Enclosing the natural occupation numbers of phosphaethyne

Phosphaethyne, HCP, is linear, in the order H–C–P along z. It has C–H = 1.08 Å and C–P = 1.54 Å. Ĥ is the Coulomb Hamiltonian of 10 electrons (12 more are frozen) in 9 orbitals: 5σ² 6σ² 7σ² 2π⁴ of Hartree–Fock (RHF) in cc-pVDZ, and the 4 virtual combinations closest to the STO-3G space. Its rounded integrals define a finite-basis problem, not the continuum one. Energies are in mEh, with totals counted from E(RHF) = −379.127 Eh. The Fock levels are 5σ −966 (52% on C), 6σ −725 (48% on C), 7σ −489 (79% on P), 2π −380 (51% on C), 3π 210 (51% on P), 8σ 475 (40% on C) and 9σ 814 (43% on C). Percentages are uncertified weights of orbitals on atoms and, below, of vectors in excitations i → a of the RHF determinant (only the largest are listed).

ψ is the lowest of 1436 ¹A₁ states (in C₂v), and n₁ ≥ … ≥ n₉ are the eigenvalues of its spin-summed one-electron density matrix. Given sharp floors L under its energy and β under the next level, bound them from the energies E and occupations of trial states φ: configuration interaction truncated by excitation rank. Bounds are rounded outwards. Widths are taken from the printed bounds; other table entries, intermediate steps and diagnostics use unrounded values.

As an exception, sums of occupations come from their rounded bounds. The margin (±) from Weyl's inequality is rounded up.

The second ¹A₁ level (96% 2π → 3π), rounded down, is β = 174. A verified Cholesky factorization of Ĥ − β plus a rank-one term proves that only ψ lies below it (this step needs the whole matrix, and is not timed below). A converged Temple bound gives L ≈ −121.813. By Eckart, the angle between φ and ψ has sin²θ ≤ (E − L)/(β − L). Half of any orbital's occupation is a probability, sin²α, and no measurement separates two states by more than their angle, so α moves by at most θ. By min–max this holds for each n_k.

CISDTQ lies 0.34937 above L, so θ ≤ arcsin √(0.34937/295.813) ≈ 0.03438. Its n₆ = 0.0724 has α = 0.1915, so ψ's lies between 2 sin²(0.1915 − θ) and 2 sin²(0.1915 + θ), in [0.048, 0.101]. Its n₅ = 1.9318 has α = 1.3851, so ψ's lies between 2 sin²(1.3851 − θ) and 2 sin²(1.3851 + θ), in [1.904, 1.955]. Weyl's inequality with the trace distance gives only n₆ = 0.0724 ± 0.0688. The last column divides by the uncertified true n₆ = 0.0733.
φ | dimension | ms to find φ | E − L | θ ≤ | true θ (uncertified) | n₅ of φ | of ψ | n₆ of φ | of ψ | width/n₆
RHF | 1 | <0.1 | 122 | 0.697 | 0.31 | 2 | [1.176, 2] | 0 | [0, 0.824] | 11
CISD | 78 | 1 | 10.2 | 0.187 | 0.073 | 1.9475 | [1.765, 2] | 0.0556 | [0, 0.241] | 3.3
CISDT | 298 | 9 | 9.18 | 0.178 | 0.069 | 1.9472 | [1.777, 2] | 0.0569 | [0, 0.231] | 3.2
CISDTQ | 751 | 74 | 0.349 | 0.0344 | 0.010 | 1.9318 | [1.904, 1.955] | 0.0724 | [0.048, 0.101] | 0.72
CISDTQ5 | 1163 | 230 | 0.249 | 0.0291 | 0.0085 | 1.9317 | [1.909, 1.952] | 0.0727 | [0.052, 0.096] | 0.60
CISDTQ56 | 1380 | 440 | 0.00299 | 0.00318 | 0.00078 | 1.9310 | [1.9286, 1.9334] | 0.0733 | [0.0709, 0.0758] | 0.067

With CISDTQ56's θ ≤ 0.00318:
occupation | φ's natural orbital | in φ | α | in ψ
n₁ | 54% 5σ | 1.9922 | 1.5082 | [1.9913, 1.9930]
n₂ | 62% 6σ | 1.9787 | 1.4674 | [1.9773, 1.9800]
n₃ | 67% 7σ | 1.9757 | 1.4603 | [1.9742, 1.9771]
n₄, n₅ | 100% 2π | 1.9310 | 1.3840 | [1.9286, 1.9334]
n₆, n₇ | 100% 3π | 0.0733 | 0.1927 | [0.0709, 0.0758]
n₈ | 97% 8σ | 0.0275 | 0.1175 | [0.0260, 0.0290]
n₉ | 97% 9σ | 0.0172 | 0.0930 | [0.0160, 0.0185]

The weak occupations, from n₆ on, add up to [0.183, 0.200], while 10 less the others gives [0.183, 0.200]. Between 0.02 and 1.98, a common rule for choosing active orbitals, lie n₃ to n₈, and n₂ remains undecided. Lowering L by 0.1 would widen n₆ to [0.059, 0.089], by 1 to [0.035, 0.124] and by 10 to [0.0002, 0.2677].

Varying C–P, with new orbitals, CISDTQ56 gives:
C–P | E − L | β − L | θ ≤ | n₅ of φ | of ψ | n₆ of φ | of ψ
1.30 Å | 0.00117 | 387 | 0.00175 | 1.9560 (2π) | [1.9550, 1.9571] | 0.0482 (3π) | [0.0471, 0.0494]
1.54 Å | 0.00299 | 296 | 0.00318 | 1.9310 (2π) | [1.9286, 1.9334] | 0.0733 (3π) | [0.0709, 0.0758]
1.80 Å | 0.0121 | 226 | 0.00732 | 1.8904 (2π) | [1.883, 1.897] | 0.1140 (3π) | [0.107, 0.121]
2.10 Å | 0.0506 | 168 | 0.0174 | 1.8252 (2π) | [1.805, 1.845] | 0.1793 (3π) | [0.159, 0.200]
2.50 Å | 0.125 | 105 | 0.0345 | 1.7285 (2π) | [1.679, 1.774] | 0.2767 (3π) | [0.230, 0.326]

So n₆ rises at each step from 1.30 Å to 2.50 Å.